A ground-state bootstrap for the J₁–J₂ Heisenberg chain

Each site n ∈ ℤ has a spin ½, with Pauli matrices Xₙ, Yₙ, Zₙ, and

H = Σₙ [−XₙXₙ₊₁ − YₙYₙ₊₁ − ZₙZₙ₊₁ + 0.5 (XₙXₙ₊₂ + YₙYₙ₊₂ + ZₙZₙ₊₂)].

Without a trial state, bound ⟨XₙXₙ₊₁⟩ and the energy per site, e, in every translation-invariant ground state.

Bounds are rounded outwards (lower ones down, upper ones up). Widths and percentages come from the printed bounds.

A ground state is stationary and no local operator A can lower its energy, so ⟨[H, A]⟩ = 0 and ⟨A†[H, A]⟩ ≥ 0. Here

[H, Xₙ] = 2i(Yₙ₋₁Zₙ − Zₙ₋₁Yₙ − YₙZₙ₊₁ + ZₙYₙ₊₁ − 0.5Yₙ₋₂Zₙ + 0.5Zₙ₋₂Yₙ + 0.5YₙZₙ₊₂ − 0.5ZₙYₙ₊₂),
[H, Yₙ] = 2i(−Xₙ₋₁Zₙ + Zₙ₋₁Xₙ + XₙZₙ₊₁ − ZₙXₙ₊₁ + 0.5Xₙ₋₂Zₙ − 0.5Zₙ₋₂Xₙ − 0.5XₙZₙ₊₂ + 0.5ZₙXₙ₊₂),
[H, Zₙ] = 2i(Xₙ₋₁Yₙ − Yₙ₋₁Xₙ − XₙYₙ₊₁ + YₙXₙ₊₁ − 0.5Xₙ₋₂Yₙ + 0.5Yₙ₋₂Xₙ + 0.5XₙYₙ₊₂ − 0.5YₙXₙ₊₂).

A semidefinite program over locally translation-invariant density matrices on four spins gives only ⟨XₙXₙ₊₁⟩ ≥ −1. Each line adds one equation, or the real part of one inequality, rescaled and with its strings translated to the origin. It was picked for its gain and brevity, from up to 12 violated ones tried at that step. Its value at the previous optimum and the program's new bound follow. Any last steps that gained almost nothing are left out.
- A = 2Z₁ − iY₁X₂: ⟨12X₁X₂ + 10Y₁Y₂ + 6Z₁Z₂ − 9X₁X₃ − 5Y₁Y₃ − 2Z₁Z₃ + 2X₁X₄⟩ ≥ 4 (was −23.00), and now ⟨XₙXₙ₊₁⟩ ≥ −0.472.
- A = Z₁ − 2Z₂ + iX₁Y₂: ⟨18X₁X₂ + 17Y₁Y₂ + 8Z₁Z₂ − 10X₁X₃ − 8Y₁Y₃ − 2Z₁Z₃ + 2X₁X₄ + Y₁Y₄⟩ ≥ 6 (was 5.13), and now ⟨XₙXₙ₊₁⟩ ≥ −0.471.
- A = Y₁ − 2Y₂ − iX₁Z₂: ⟨18X₁X₂ + 8Y₁Y₂ + 17Z₁Z₂ − 10X₁X₃ − 2Y₁Y₃ − 8Z₁Z₃ + 2X₁X₄ + Z₁Z₄⟩ ≥ 6 (was 5.27), and now ⟨XₙXₙ₊₁⟩ ≥ −0.462.

Starting afresh from e ≤ 2.501:
- A = 2Y₁ − iX₁Z₂ + iZ₁X₂: ⟨8X₁X₂ + 7Y₁Y₂ + 8Z₁Z₂ − 5X₁X₃ − 4Y₁Y₃ − 5Z₁Z₃ + X₁X₄ + Y₁Y₄ + Z₁Z₄⟩ ≥ 4 (was −22.00), and now e ≤ −0.215.
- A = X₁ − X₂ + iY₁Z₂: ⟨6X₁X₂ + 9Y₁Y₂ + 9Z₁Z₂ − 2X₁X₃ − 5Y₁Y₃ − 5Z₁Z₃ + Y₁Y₄ + Z₁Z₄⟩ ≥ 4 (was 2.28), and now e ≤ −0.292.
- A = Z₁ − 2Z₂ + iX₁Y₂: ⟨18X₁X₂ + 17Y₁Y₂ + 8Z₁Z₂ − 10X₁X₃ − 8Y₁Y₃ − 2Z₁Z₃ + 2X₁X₄ + Y₁Y₄⟩ ≥ 6 (was 2.00), and now e ≤ −0.347.
No short condition was found that clearly improves ⟨XₙXₙ₊₁⟩ ≤ 1.

The state may be averaged over complex conjugation and over the Pauli strings that commute with H, which settles many equations. With the remaining ones that fit the window (for single strings A within it), and the inequalities of all A on k adjacent spins, the bounds are as follows. Widths are those of e, relative to the estimate |e| ≈ 0.98513 from the trial state below.

spins | k | equations | ⟨XₙXₙ₊₁⟩ | e | width / |e| | time
3 | 1 | 0 | −0.501 to 1 | −1.501 to 0.001 | 152% | 0.04 s
4 | 2 | 0 | −0.452 to 1 | −1.501 to −0.446 | 107% | 0.06 s
5 | 3 | 6 | −0.334 to 0.687 | −1.096 to −0.539 | 57% | 0.2 s
6 | 4 | 18 | −0.271 to 0.496 | −1.096 to −0.675 | 43% | 6 s

A matrix-product state of bond dimension 32 has ⟨XₙXₙ₊₁⟩ = 0.0629 and proves e ≤ −0.98513. On six spins:

conditions | ⟨XₙXₙ₊₁⟩
equations only | −0.905 to 1
equations, k = 1 | −0.456 to 1
equations, k = 2 | −0.413 to 1
equations, k = 3 | −0.322 to 0.681
equations, k = 4 | −0.271 to 0.496
e ≤ −0.98513 only | −0.183 to 0.314
equations, k = 4, e ≤ −0.98513 | −0.136 to 0.291

The interval from commutators, of width 0.767, is 1.5 times wider than the one from the trial energy, of width 0.497. On six spins positivity alone gives e ≥ −1.096, and commutators add nothing to these digits. Without a trial state, the best bounds are −0.271 ≤ ⟨XₙXₙ₊₁⟩ ≤ 0.496 and −1.096 ≤ e ≤ −0.675. They come from the first table's row for six spins. The programs' certificates are not printed.